Relaxation rate of a birth–death process with stimulated and spontaneous emission

A count n = 0, 1, 2, … rises by one at rate b(n) = 0.25(n + 1) (stimulated and spontaneous emission) and falls by one at rate d(n) = n + 40n/(n² + 1) (decay + substrate-inhibited removal). Bound the generator's gap Δ, with no cut-off on n.

Bounds are rounded outwards (lower ones down, upper ones up), and the constant B in Hardy's inequality is rounded up. Percentages come from the printed bounds.

For any observable f, the differences f(n+1) − f(n) decay under a tridiagonal matrix whose row n is −d(n), a(n) = b(n) + d(n+1), −b(n+1). Constants drop out, so its lowest level is Δ. A positive trial vector with successive ratios v(n) gives Chen's Barta-type bound Δ ≥ inf κ(n), κ = a(n) − d(n)/v(n−1) − b(n+1)v(n).
With v = 1, κ = (3n⁴ + 6n³ − 151n² − 154n + 166)/[4(n² + 1)(n² + 2n + 2)], and runs 20.75, −3.25, −3.25, −125/68, −0.969, −0.456, …. Its least value is at n = 1, and gives no bound.
With v = 7/3, κ = (20n⁵ + 47n⁴ + 1994n³ + 541n² + 534n + 3374)/[84(n² + 1)(n² + 2n + 2)], and runs 241/12, 7.75, 479/84, 5.067, 4.694, 4.464, 4.332, 4.273, 4.268, 4.305, 4.374, …. Its least value is at n = 8, so Δ ≥ 4.26.

From π(n+1)/π(n) = b(n)/d(n+1), the equilibrium π runs 0.988, 0.012, …, with median 0. Hardy's inequality gives Δ ≥ 1/(4B), where B is the largest product of a tail's probability and the resistance Σ1/(πb) between it and the median. From the unrounded π, the largest is 3.73×10⁻¹⁰ × 2.96×10⁸ for n ≥ 8. So Δ ≥ 1/(4 × 0.111) ≥ 2.25.

To force κ ≥ x, take p(n) = b(n+1)v(n) from the pivots p(n) = a(n) − x − b(n)d(n)/p(n−1). Long values of b, d and a are shown to five digits, but used unrounded:
n | b | d | a | p at x = 4.8, rounded down | at 4.9, up
0 | 0.25 | 0 | 21.25 | 16.4 | 16.4
1 | 0.5 | 21 | 18.5 | 13 | 13
2 | 0.75 | 18 | 15.75 | 9.91 | 9.82
3 | 1 | 15 | 245/17 | 8.09 | 7.99
4 | 1.25 | 228/17 | 725/52 | 7.07 | 6.95
5 | 1.5 | 165/13 | 1035/74 | 6.49 | 6.35
6 | 1.75 | 462/37 | 14.35 | 6.18 | 6.01
7 | 2 | 12.6 | 194/13 | 6.04 | 5.84
8 | 2.25 | 168/13 | 2565/164 | 6.02 | 5.77
9 | 2.5 | 549/41 | 3325/202 | 6.09 | 5.76
10 | 2.75 | 1410/101 | 4235/244 | 6.25 | 5.8
11 | 3 | 891/61 | 531/29 | 6.49 | 5.86
12 | 3.25 | 444/29 | 1313/68 | 6.84 | 5.92
13 | 3.5 | 273/17 | 8015/394 | 7.32 | 5.95
14 | 3.75 | 3318/197 | 9675/452 | – | 5.89
15 | 4 | 1995/113 | 5780/257 | – | 5.61
16 | 4.25 | 4752/257 | 2737/116 | – | 4.69
17 | 4.5 | 561/29 | 3213/130 | – | 1.26
18 | 4.75 | 1314/65 | 25.849 | – | −55.2
As p(13) ≥ (9/5)b(14), continue with v = 9/5. Then κ(14 + j) − 4.8 ≥ (44j⁵ + 2367j⁴ + 48042j³ + 438417j² + 1553338j + 383430)/[180(j² + 28j + 197)(j² + 30j + 226)] ≥ 0, so Δ ≥ 4.8. The pivot −55.2 shows that a finite block has a level at or below 4.9, so Δ ≤ 4.9.

The same two tests, with x optimized:
pivots kept | tail v | Δ ≥ | Δ ≤ | width over the best upper bound | seconds
4 | 23/10 | 4.26 | 10.3 | 124% | 0.2
7 | 23/10 | 4.26 | 6.72 | 50% | 0.2
11 | 17/8 | 4.53 | 5.32 | 16% | 0.2
15 | 17/10 | 4.866 | 4.960 | 1.9% | 0.2
19 | 3/2 | 4.87968 | 4.8890 | 0.19% | 0.2
22 | 11/8 | 4.88059 | 4.8817 | 0.023% | 0.2
26 | 13/10 | 4.88062 | 4.88068 | 0.0012% | 0.2

So 4.88062 ≤ Δ ≤ 4.88068, a width of 0.0012% of the upper bound. Hardy reaches 46% of that bound, and v = 7/3 reaches 87%. The test function n has ⟨b⟩/Var n ≈ 0.253/0.0131, about 3.96 times that bound (uncertified).